Checking a proposed bound for the Ising model in a tilted field on two triangles that share a side

Each site has a spin ½ with Pauli matrices X, Y, Z, and a string is a product of these. A bound on the lowest eigenvalue E₀ is claimed by adding the numbered lines. Is the proof sound, and is the claim true?
  (a) H = −4Z₁Z₂ − 4Z₁Z₃ − 2Z₂Z₃ − 4Z₂Z₄ − 4Z₃Z₄ − 5X₁ − 4X₂ − 4X₃ − 5X₄ − Z₁ − Z₂ − Z₃ − Z₄
    (1) −5X₁ − 4Z₁Z₂ ≥ −√41, as these anticommute
    (2) −Z₁ ≥ −1
    (3) −4X₂ − 2Z₂Z₃ − 4Z₂Z₄ ≥ −6, as these anticommute
    (4) −Z₂ ≥ −1
    (5) −4X₃ − 4Z₁Z₃ ≥ −4√2, as these anticommute
    (6) −Z₃ ≥ −1
    (7) −5X₄ − 4Z₃Z₄ ≥ −√41, as these anticommute
    (8) −Z₄ ≥ −1
    Claim: E₀ ≥ −10 − 4√2 − 2√41
  (b) H = 3Z₁Z₂ + 3Z₁Z₃ + 3Z₂Z₃ + 3Z₂Z₄ + 3Z₃Z₄ − 4X₁ − 4X₂ − 4X₃ − 4X₄ − Z₁ − Z₂ − Z₃ − Z₄
    (1) 3Z₃Z₄ − Z₃ − Z₄ ≥ −3, as the strings commute, and their product keeps the three terms from all being negative
    (2) 3Z₁Z₂ − Z₁ − Z₂ ≥ −3, as one term is frustrated
    (3) −4X₁ ≥ −4
    (4) −4X₂ + 3Z₂Z₃ ≥ −5, as these anticommute
    (5) −4X₃ + 3Z₁Z₃ ≥ −5, as these anticommute
    (6) −4X₄ + 3Z₂Z₄ ≥ −5, as these anticommute
    Claim: E₀ ≥ −25

Proved bounds are rounded outwards (lower ones down, upper ones up). Percentages come from the rounded numbers as printed.

(a) Line by line:
(1) (−5X₁ − 4Z₁Z₂)² = 41, so the minimum is −√41.
(2) (−Z₁)² = 1, so the minimum is −1.
(3) Z₂Z₃ and Z₂Z₄ commute, and leave the cross term 2(−2Z₂Z₃)(−4Z₂Z₄) = 16Z₃Z₄. The square is 36 + 16Z₃Z₄, so the minimum is −2√13, not −6.
(4) (−Z₂)² = 1, so the minimum is −1.
(5) (−4X₃ − 4Z₁Z₃)² = 32, so the minimum is −4√2.
(6) (−Z₃)² = 1, so the minimum is −1.
(7) (−5X₄ − 4Z₃Z₄)² = 41, so the minimum is −√41.
(8) (−Z₄)² = 1, so the minimum is −1.
The left sides add up to H. With line (3) corrected, the argument proves only E₀ ≥ −√41 − 1 − 2√13 − 1 − 4√2 − 1 − √41 − 1 = −4 − 4√2 − 2√13 − 2√41 ≥ −29.6743, against the claimed −10 − 4√2 − 2√41 ≈ −28.4631.

For an upper bound, take these blocks side by side (unnormalized, with Z = 1 on ↑):
  4|↑⟩ + |↓⟩ on site 1, with ⟨X₁⟩ = 8/17, ⟨Z₁⟩ = 15/17
  5|↑⟩ + |↓⟩ on site 2, with ⟨X₂⟩ = 5/13, ⟨Z₂⟩ = 12/13
  5|↑⟩ + |↓⟩ on site 3, with ⟨X₃⟩ = 5/13, ⟨Z₃⟩ = 12/13
  4|↑⟩ + |↓⟩ on site 4, with ⟨X₄⟩ = 8/17, ⟨Z₄⟩ = 15/17
A term's mean is the product of its parts' means in the blocks. This gives ⟨H⟩ = −4·(15/17)·(12/13) − 4·(15/17)·(12/13) − 2·(12/13)·(12/13) − 4·(12/13)·(15/17) − 4·(12/13)·(15/17) − 5·(8/17) − 4·(5/13) − 4·(5/13) − 5·(8/17) − 15/17 − 12/13 − 12/13 − 15/17 ≤ −26.1294. That does not contradict the claim.

On any set of mutually anticommuting strings P, Σ⟨P⟩² ≤ 1, because the operator Σ⟨P⟩P has the mean Σ⟨P⟩² and squares to that same number. These inequalities can be added with weights. The weighted sets
  1 × {X₁, Z₁}
  1 × {X₂, Z₂}
  2 × {Z₁Z₂, X₁}
  2 × {Z₁Z₂, X₂}
  1 × {X₃, Z₃}
  3 × {Z₁Z₃, X₁}
  1 × {Z₁Z₃, X₃}
  2 × {Z₂Z₃, X₂}
  1 × {X₄, Z₄}
  4 × {Z₂Z₄, X₄}
  3 × {Z₃Z₄, X₃}
  1 × {Z₃Z₄, X₄}
add up to 4⟨Z₁Z₂⟩² + 4⟨Z₁Z₃⟩² + 2⟨Z₂Z₃⟩² + 4⟨Z₂Z₄⟩² + 4⟨Z₃Z₄⟩² + 6⟨X₁⟩² + 5⟨X₂⟩² + 5⟨X₃⟩² + 6⟨X₄⟩² + ⟨Z₁⟩² + ⟨Z₂⟩² + ⟨Z₃⟩² + ⟨Z₄⟩² ≤ 22. By Cauchy–Schwarz, with each squared coupling divided by its coefficient in that sum,
  ⟨H⟩² ≤ 22·(16/4 + 16/4 + 4/2 + 16/4 + 16/4 + 25/6 + 16/5 + 16/5 + 25/6 + 1 + 1 + 1 + 1) = 12122/15,
so E₀ ≥ −28.4277. The claim is true, though its proof was not sound.

Hence −28.4277 ≤ E₀ ≤ −26.1294, a gap of 8.8% of the trial energy's depth below the spectrum's mean (at 0). Numerically (uncertified) E₀ ≈ −26.2865, so the lower bound has 93% of the slack.

(b) Line by line:
(1) (Z₃Z₄)(−Z₃) = −Z₄, so when the first two terms are negative the third is positive. The cheapest term to give up leaves −3.
(2) (Z₁Z₂)(−Z₁) = −Z₂, so when the first two terms are negative the third is positive. The cheapest term to give up leaves −3.
(3) (−4X₁)² = 16, so the minimum is −4.
(4) (−4X₂ + 3Z₂Z₃)² = 25, so the minimum is −5.
(5) (−4X₃ + 3Z₁Z₃)² = 25, so the minimum is −5.
(6) (−4X₄ + 3Z₂Z₄)² = 25, so the minimum is −5.
The left sides add up to H. So the proof is sound, and E₀ ≥ −25.

For an upper bound, start from the state with X₁ = X₂ = X₃ = X₄ = 1. With c = cos θ and s = sin θ, U = exp(iθG/2) has U†PU = cP + i·sPG if P anticommutes with G. Apply U in turn for
  G = Z₂Y₄, c₁ = 12/13, s₁ = −5/13
  G = Y₁Z₂, c₂ = 12/13, s₂ = −5/13
  G = Z₃Y₄, c₃ = 24/25, s₃ = −7/25
  G = Y₁Z₃, c₄ = 24/25, s₄ = −7/25
Only products of the fixed strings have nonzero means in the starting state, so ⟨Z₁Z₂⟩ = s₂c₄ = −24/65, ⟨Z₁Z₃⟩ = c₂s₄ = −84/325, ⟨Z₂Z₃⟩ = ⟨Z₁⟩ = ⟨Z₂⟩ = ⟨Z₃⟩ = ⟨Z₄⟩ = 0, ⟨Z₂Z₄⟩ = s₁c₃ = −24/65, ⟨Z₃Z₄⟩ = c₁s₃ = −84/325, ⟨X₁⟩ = c₂c₄ = 288/325, ⟨X₂⟩ = c₁c₂ = 144/169, ⟨X₃⟩ = c₃c₄ = 576/625, ⟨X₄⟩ = c₁c₃ = 288/325. This gives ⟨H⟩ = 3·(−24/65) + 3·(−84/325) + 3·(−24/65) + 3·(−84/325) − 4·(288/325) − 4·(144/169) − 4·(576/625) − 4·(288/325) ≤ −17.9500.

Hence −25 ≤ E₀ ≤ −17.9500, a gap of 39% of the trial energy's depth below the spectrum's mean (at 0). Numerically E₀ ≈ −18.1953, so the lower bound has 97% of the slack.